Ising network of six spins with a staggered mode

With Pauli matrices X, Y, Z, and no cut-off on the quanta, whose energy is the unit,
H = h + a†a + gV(a + a†), g = 0.3,
h = 0.5(X₁ + X₂ + X₃ + X₄ + X₅ + X₆) − 0.25(Z₁Z₂ + Z₂Z₃ + Z₂Z₄ + Z₂Z₆ + Z₃Z₄ + Z₃Z₅ + Z₄Z₅ + Z₄Z₆ + Z₅Z₆),
V = Z₁ − Z₂ + Z₃ + Z₄ − Z₅ + Z₆.
Enclose the lowest energy E.

Bounds are rounded outwards (lower ones down, upper ones up). Gaps come from the printed numbers.

h has the lowest level −3.454. With |A|² = A†A, dropping |a + gV|² leaves h − 0.09V² ≥ −3.980, where
V² = 6 − 2(Z₁Z₂ − Z₁Z₃ − Z₁Z₄ + Z₁Z₅ − Z₁Z₆ + Z₂Z₃ + Z₂Z₄ − Z₂Z₅ + Z₂Z₆ − Z₃Z₄ + Z₃Z₅ − Z₃Z₆ + Z₄Z₅ − Z₄Z₆ + Z₅Z₆).
The bound ignores the commutators
C = [h, V] = −i(Y₁ − Y₂ + Y₃ + Y₄ − Y₅ + Y₆),
D = [V, C] = −2(X₁ + X₂ + X₃ + X₄ + X₅ + X₆),
C†C = 6 − 2(Y₁Y₂ − Y₁Y₃ − Y₁Y₄ + Y₁Y₅ − Y₁Y₆ + Y₂Y₃ + Y₂Y₄ − Y₂Y₅ + Y₂Y₆ − Y₃Y₄ + Y₃Y₅ − Y₃Y₆ + Y₄Y₅ − Y₄Y₆ + Y₅Y₆).

Eigenstates have ⟨[H, Va]⟩ = ⟨(C − V)a − gV²⟩ = 0. Adding cg times this and its adjoint turns the square into |a + g(1 − c)V − gcC|², and leaves h − g²[(1 + c²)V² − c(1 − c)D + c²C†C]. Its lowest level, a lower bound on E for any c, is at least −3.913 at c = 0.1, −3.896 at 0.15, −3.890 at 0.2, −3.895 at 0.25 and −3.911 at 0.3 (near the best of eleven values tried, 30 ms in all). For c = 0.2 the operator is
h − 0.0936V² + 0.0144D − 0.0036C†C = −0.5832 + 0.4712(X₁ + X₂ + X₃ + X₄ + X₅ + X₆) + 0.0072(Y₁Y₂ − Y₁Y₃ − Y₁Y₄ + Y₁Y₅ − Y₁Y₆ + Y₂Y₃ + Y₂Y₄ − Y₂Y₅ + Y₂Y₆ − Y₃Y₄ + Y₃Y₅ − Y₃Y₆ + Y₄Y₅ − Y₄Y₆ + Y₅Y₆) − 0.0628(Z₁Z₂ + Z₂Z₃ + Z₂Z₄ + Z₂Z₆ + Z₃Z₅ + Z₄Z₅ + Z₅Z₆) − 0.1872(Z₁Z₃ + Z₁Z₄ − Z₁Z₅ + Z₁Z₆ + Z₂Z₅ + Z₃Z₆) − 0.4372(Z₃Z₄ + Z₄Z₆).

The adiabatic bound works with the coordinate q = (a + a†)/2 instead. The zero-point energy of an oscillator of frequency κ gives a†a ≥ (1 − κ²)q² − (1 − κ)/2, and what is left can be minimized at each q. The lowest level of h + 0.6qV is concave in q, so it lies above its chords, and its slope is at most 3.6 in size. At q = 0, ±0.4, …, ±2.4 it is at least −3.454, −3.736, −4.25, −4.942, −5.839, −6.925, −8.142. With κ = 0.3 the worst piece is −2.866 − 1.73q + 0.91q² − 0.35, at q ≈ 0.951, so E ≥ −4.039. A finer and wider grid gives −4.020 at κ = 0.3, and a coherent state at q = 0.7 gives E ≤ −3.615.

Ritz gives −3.647 with 1 quantum, −3.716 with 2, −3.7581 with 4 and −3.765946 with 8. From below, E ≥ x if every 64×64 pivot Fₙ = h + n − x − (n + 1)g²VFₙ₊₁⁻¹V is positive, where a completed square shows Fₙ ≥ n/2 for large n. With that and Ritz at 24 quanta, E is in [−3.7660234, −3.7660233] (0.2 s). Relative to the shift from h's level (≈ 0.312) the gaps are 69% (square), 40% (commutator) and 81% (adiabatic).

uncertified means | h | V² | D | C†C
lowest level at c = 0 | −3.14 | 9.28 | 9.75 | 3.99
at c = 0.2 | −3.10 | 9.75 | 9.43 | 3.93
Ritz state, with ⟨a†a⟩ ≈ 0.47 | −3.10 | 8.32 | 8.62 | 6.70

As g varies, with the lower bounds on the left:
g | square | commutator (c) | adiabatic (κ) | E | coherent state
0.075 | −3.478 | −3.472 (0.25) | −3.497 (0.92) | [−3.467, −3.466] | −3.453
0.15 | −3.552 | −3.528 (0.25) | −3.604 (0.75) | [−3.507, −3.506] | −3.453
0.225 | −3.696 | −3.642 (0.2) | −3.765 (0.55) | [−3.589, −3.588] | −3.476
0.3 | −3.980 | −3.890 (0.2) | −4.020 (0.3) | [−3.767, −3.766] | −3.615
0.45 | −6.542 | −6.522 (0.05) | −6.918 (0.05) | [−6.446, −6.445] | −6.424
0.6 | −11.950 | −11.942 (0.02) | −12.404 (0) | [−11.909, −11.908] | −11.898